Casimir bounds for spins 1/2 on a 13-site fragment of the face-centred cubic lattice

All 13 sites have spin s = 1/2. H = Σ J Sᵢ·Sⱼ over 30 bonds:
J = 2 on 1–4, 1–6, 2–4, 2–5, 2–6, 2–7, 2–8, 3–5, 3–7, 4–6, 4–8, 4–9, 5–7, 5–8, 5–10, 6–8, 6–11, 7–8, 7–12, 8–9, 8–10, 8–11, 8–12, 9–11, 10–12
J = 1 on 8–13, 9–13, 10–13, 11–13, 12–13
Bound E₀, the lowest of its 8192 energies, by splitting H into solvable pieces.

Bounds are rounded outwards (lower ones down, upper ones up). Gaps, the slack and its shares come from the printed numbers.

If H is a sum of pieces, E₀ is at least the sum of their lowest eigenvalues. S(A) sums the spins on the sites A, so S(A)² = Σ s(s+1) + 2Σ Sᵢ·Sⱼ. Two such spins of sizes a and b, coupled to c (written a ⊗ b → c), have S(A)·S(B) = [c(c+1) − a(a+1) − b(b+1)]/2. Images are under the 8 symmetries generated by (5 7)(10 12) and (1 3)(4 5)(6 7)(9 10)(11 12).

Minimizing each bond, E₀ ≥ −25×2×(1/2)×(1/2 + 1) − 5×(1/2)×(1/2 + 1) = −41.25. That would need S₈·S(2,4,5,6,7,9…13) = −10×0.75 = −7.5, below its minimum −3.

A star is a site with some of its neighbours. A linear program shares the couplings among stars:
  S₈·S(2,4,5,6,7,9…13) ≥ −(1/2)×(5 + 1) = −3
  S₂·S(4…8) ≥ −(1/2)×(5/2 + 1) = −1.75
  S₄·S(1,2,6,8,9) ≥ −(1/2)×(5/2 + 1) = −1.75; likewise S₅·S(2,3,7,8,10), S₆·S(1,2,4,8,11) and S₇·S(2,3,5,8,12)
  S₉·S(4,8,11,13) ≥ −(1/2)×(2 + 1) = −1.5; likewise S₁₀·S(5,8,12,13), S₁₁·S(6,8,9,13) and S₁₂·S(7,8,10,13)
  S₁·S(4,6) ≥ −(1/2)×(1 + 1) = −1; likewise S₃·S(5,7)
Pairs in several pieces get their full J: 2×1 = 2 on 1–4, 2–4, 2–8, 4–6, 4–8, 4–9, 8–9, 9–11 (and pairs equivalent by symmetry). So E₀ ≥ −3 − 1.75 − 4×1.75 − 4×1.5 − 2×1 = −19.75. No weights do better: ⟨Sᵢ·Sⱼ⟩ = −0.5 on 1–4, 4–9; −0.25 on 2–4, 4–6, 4–8, 8–9, 8–13; −0.75 on 2–8; −0.375 on 9–11, 9–13 (and images) obeys all such inequalities at this energy. But it makes S(1,4,6)² = 2.25 + 2×(−2×0.5 − 0.25) = −0.25, below its minimum 0.75.

Adding triangles and tetrahedra:
  1.5 S₂·S(4,5,6,7) ≥ −1.5×(1/2)×(2 + 1) = −2.25
  0.25 S(8,9,11,13)² ≥ 0; likewise S(8,10,12,13)²
  S(1,4,6)² ≥ (1/2)×(3/2) = 0.75; likewise S(3,5,7)²
  0.25 S(2,4,8)² ≥ 0.25×(1/2)×(3/2) = 0.1875; likewise S(2,5,8)², S(2,6,8)² and S(2,7,8)²
  0.75 S(4,8,9)² ≥ 0.75×(1/2)×(3/2) = 0.5625; likewise S(5,8,10)², S(6,8,11)² and S(7,8,12)²
  0.5 S₉·S(4,11) ≥ −0.5×(1/2)×(1 + 1) = −0.5; likewise S₁₀·S(5,12), S₁₁·S(6,9) and S₁₂·S(7,10)
  0.25 S(9,11,13)² ≥ 0.25×(1/2)×(3/2) = 0.1875; likewise S(10,12,13)²
Pairs in several pieces get their full J: 1.5 + 0.5 = 2 on 2–4, 4–8, 4–9, 8–9; 4×0.5 = 2 on 2–8, 9–11; 2×0.5 = 1 on 8–13, 9–13 (and pairs equivalent by symmetry). Subtract the squares' s(s+1) terms, 21.5×0.75 = 16.125. So E₀ ≥ −2.25 + 2×0.75 + 4×0.1875 + 4×0.5625 − 4×0.5 + 2×0.1875 − 16.125 = −15.5. Bicliques such as S(2,8)·S(4,5,6,7) gain nothing.

Any state's mean energy bounds E₀ from above. A collinear state with 4, 5, 6, 7, 9, 10, 13 down frustrates 2–8, 4–6, 4–9, 5–7, 5–10, 8–11, 8–12, 9–13, 10–13 and gives −18×0.5 − 3×0.25 + 2×0.25 + 7×0.5 = −5.75. In a coupled state Sᵢ acts as gᵢS(A) (projection theorem), with g = 1 at first. Joining A to B adds the energy K times the product S(A)·S(B), where K = Σ J gᵢgⱼ over the bonds between them:
  Align S(2,8) to 1: g = 1/2, inner bonds 2×0.25 = 0.5.
  Align S(4,6) to 1: g = 1/2, inner bonds 2×0.25 = 0.5.
  Align S(5,7) to 1: g = 1/2, inner bonds 2×0.25 = 0.5.
  S₁ with S(4,6), 1/2 ⊗ 1 → 1/2: product (0.75 − 0.75 − 2)/2 = −1, K = 2×2×(1/2) = 2, energy −2; g scales by (0.75 − 1)/0.75 = −1/3 and 4/3.
  S₃ with S(5,7), 1/2 ⊗ 1 → 1/2: product (0.75 − 0.75 − 2)/2 = −1, K = 2×2×(1/2) = 2, energy −2; g scales by (0.75 − 1)/0.75 = −1/3 and 4/3.
  S₉ with S₁₁, 1/2 ⊗ 1/2 → 0: product (0 − 0.75 − 0.75)/2 = −0.75, K = 2, energy −1.5.
  S₁₀ with S₁₂, 1/2 ⊗ 1/2 → 0: product (0 − 0.75 − 0.75)/2 = −0.75, K = 2, energy −1.5.
  S(1,4,6) with S(2,8), 1/2 ⊗ 1 → 1/2: product (0.75 − 0.75 − 2)/2 = −1, K = 4×2×(1/2)×(2/3) = 8/3, energy −8/3; g scales by (0.75 − 1)/0.75 = −1/3 and 4/3.
  S(1,2,4,6,8) with S(3,5,7), 1/2 ⊗ 1/2 → 0: product (0 − 0.75 − 0.75)/2 = −0.75, K = 4×2×(2/3)×(2/3) = 32/9, energy −8/3.
So E₀ ≤ 3×0.5 − 2×2 − 2×1.5 − 2×8/3 = −65/6, with S = 1/2 carried by S₁₃.

method | certified E₀ | relative gap to −11.765
30 bonds | ≥ −41.250 | 251%
+ 1215 stars | ≥ −19.750 | 68%
+ 26 triangles and tetrahedra | ≥ −15.500 | 32%
+ 66 bicliques | ≥ −15.500 | 32%
+ mixtures of S(A)², S(B)², S(A)·S(B) on pairs, ≤ 6 connected sites, stars or bicliques (0.3 s) | ≥ −13.372 | 14%
SDP, ⟨O†O⟩ ≥ 0 for O linear in the spins (24 moments, <0.1 s) | ≥ −19.531 | 66%
SDP, O quadratic (427 moments, 0.4 s) | ≥ −12.066 | 2.6%
collinear | ≤ −5.750 | 51%
coupled | ≤ −10.833 | 7.9%
diagonalization (blocks ≤ 572, 0.2 s) | −11.766 to −11.765 | 0

Uncertified ⟨Sᵢ·Sⱼ⟩, averaged over images, in the ground state (coupled state in brackets): −0.444 (−0.500) on 1–4, −0.339 (−0.333) on 2–4, 0.240 (0.250) on 2–8, 0.175 (0.250) on 4–6, −0.320 (−0.333) on 4–8, −0.129 (0.000) on 4–9, −0.031 (0.000) on 8–9, −0.140 (0.000) on 8–13, −0.675 (−0.750) on 9–11, −0.001 (0.000) on 9–13. The last split's slack, −11.765 + 15.5 = 3.735, divides among its pieces by how far their means in that state (from unrounded correlations) exceed their minima:
piece | mean | minimum | share with images
0.75 S(4,8,9)² | 0.968 | 0.5625 | 43%
0.25 S(2,4,8)² | 0.353 | 0.1875 | 18%
0.25 S(8,9,11,13)² | 0.31 | 0 | 17%
0.5 S₉·S(4,11) | −0.402 | −0.5 | 10%
1.5 S₂·S(4,5,6,7) | −2.03 | −2.25 | 6%
S(1,4,6)² | 0.824 | 0.75 | 4%
0.25 S(9,11,13)² | 0.224 | 0.1875 | 2%

Diagonalization finds S = 1/2 for the ground state. It puts other total spins, led by 3/2, above −10.583, so at least 1.182 higher.